The hyperfine ground state of an organic triplet with 15 nuclei

A spin 1, S₁, has H = Σ A S₁·I (model values, MHz) with 4 × ¹H (I = 1/2, A = 50), 2 × ¹H (I = 1/2, A = 40), 4 × ¹⁴N (I = 1, A = 10), 1 × ¹⁴N (I = 1, A = 6), 2 × ¹⁴N (I = 1, A = −1) and 2 × ¹³C (I = 1/2, A = −24). Bound the lowest energy E₀.

Bounds are rounded outwards (lower ones down, upper ones up), term by term in the sums for δ. Errors come from the printed bounds.

E₀ is at least the sum of the minima of H's parts, and for spins a ≤ b a dot product lies between −a(b+1) and ab. Nucleus by nucleus, E₀ ≥ −4×50×(1/2)×(1 + 1) − 2×40×(1/2)×(1 + 1) − 4×10×1×(1 + 1) − 6×1×(1 + 1) − 2×1×1×1 − 2×24×1×(1/2) = −398.

Call the groups' total spins S₂ to S₇. A star of bonds has no sign problem, so by Perron–Frobenius the ground state has each at its largest size, K = 4×1/2 = 2 for S₂, 2×1/2 = 1 for S₃, 4×1 = 4 for S₄, 1 for S₅, 2×1 = 2 for S₆ and 2×1/2 = 1 for S₇. Lieb–Mattis gives its total spin, S = |2 + 1 + 4 + 1 − 2 − 1 − 1| = 4. The collinear state gives E₀ ≤ −1×(50×2 + 40×1 + 10×4 + 6×1 + 1×2 + 24×1) = −212, and group by group E₀ ≥ −50×1×(2 + 1) − 40×1×(1 + 1) − 10×1×(4 + 1) − 6×1×(1 + 1) − 1×1×2 − 24×1×1 = −318.

Slice the couplings into nested layers, each with one coupling to a sum of spins S(…):
  10 S₁·S₂ ≥ −10×1×(2 + 1) = −30
  30 S₁·S(2,3) ≥ −30×1×(3 + 1) = −120
  4 S₁·S(2,3,4) ≥ −4×1×(7 + 1) = −32
  6 S₁·S(2,3,4,5) ≥ −6×1×(8 + 1) = −54
  −S₁·S₆ ≥ −1×1×2 = −2
  −24 S₁·S₇ ≥ −24×1×1 = −24
So E₀ ≥ −262.

The negative couplings give at least −26, and the positive ones can be treated better. Split S₁ into 2 spins 1/2, and minimize each alone. For spin 1/2 and A > 0 the ground state has every group up and the central spin down, mixed with single flip-flops. Its energy is −ΣAK/2 − δ, where the secular equation reads δ = Σ A²K/(2ΣAK + 2δ − A). Here 2ΣAK = 372 and A²K = 50²×2 = 5000, 40²×1 = 1600, 10²×4 = 400, 6²×1 = 36. The right side falls with δ, so upper and lower bounds alternate, starting from half the largest A:
  δ ≤ 25 gives δ ≥ 5000/372 + 1600/382 + 400/412 + 36/416 ≥ 13.44 + 4.18 + 0.97 + 0.08 = 18.67
  δ ≥ 18.67 gives δ ≤ 5000/359.34 + 1600/369.34 + 400/399.34 + 36/403.34 ≤ 13.92 + 4.34 + 1.01 + 0.09 = 19.36
  δ ≤ 19.36 gives δ ≥ 5000/360.72 + 1600/370.72 + 400/400.72 + 36/404.72 ≥ 13.861 + 4.315 + 0.998 + 0.088 = 19.262
  δ ≥ 19.262 gives δ ≤ 5000/360.524 + 1600/370.524 + 400/400.524 + 36/404.524 ≤ 13.869 + 4.319 + 0.999 + 0.089 = 19.276
So E₀ ≥ −26 − 2×(372/4 + 19.276) = −250.552.

From above, couple spins of sizes a and b to c (a ⊗ b → c), step by step. In a coupled state Sᵢ acts as gᵢS(X) (projection theorem), with g = 1 at first. Joining X to Y adds the energy G times the product S(X)·S(Y), where G = Σ A gᵢgⱼ over the bonds between them:
  Align S(1,7) to 2: g = 1/2, inner bonds −24×1 = −24.
  Align S(2,3) to 3: g = 1/3 for spin 1 and 2/3 for spin 2.
  S₄ with S₆, 4 ⊗ 2 → 2: product (6 − 20 − 6)/2 = −10, G = 0, energy 0; g scales by (20 − 10)/6 = 5/3 and −2/3.
  S(2,3) with S(4,6), 3 ⊗ 2 → 5: product (30 − 12 − 6)/2 = 6, G = 0, energy 0; g scales by (12 + 6)/30 = 3/5 and 2/5.
  S(1,7) with S(2,3,4,6), 2 ⊗ 5 → 3: product (12 − 6 − 30)/2 = −12, G = 50×(2/5)×(1/2) + 40×(1/5)×(1/2) + 10×(1/2)×(2/3) − 1×(−4/15)×(1/2) = 262/15, energy −209.6; g scales by (6 − 12)/12 = −1/2 and 3/2.
  S(1,2,3,4,6,7) with S₅, 3 ⊗ 1 → 4: product (20 − 12 − 2)/2 = 3, G = 6×(−1/4) = −1.5, energy −4.5.
So E₀ ≤ −24 − 209.6 − 4.5 = −238.1, with S = 4.

Diagonalizing 1163 states certifies −248.57 ≤ E₀ ≤ −248.56 MHz. Measured from the upper end, and relative to the 36.56 that it gains below the collinear state, the errors are 409% for nuclei, 190% for groups, 37% for layers, 5.4% for δ and 29% for the coupled state. At total Sᶻ = 4, ⟨Sᶻ⟩ ≈ −0.725 for S₁, 1.646 for S₂, 0.846 for S₃, 3.675 for S₄, 0.932 for S₅, −1.600 for S₆ and −0.776 for S₇, which add up to it apart from rounding.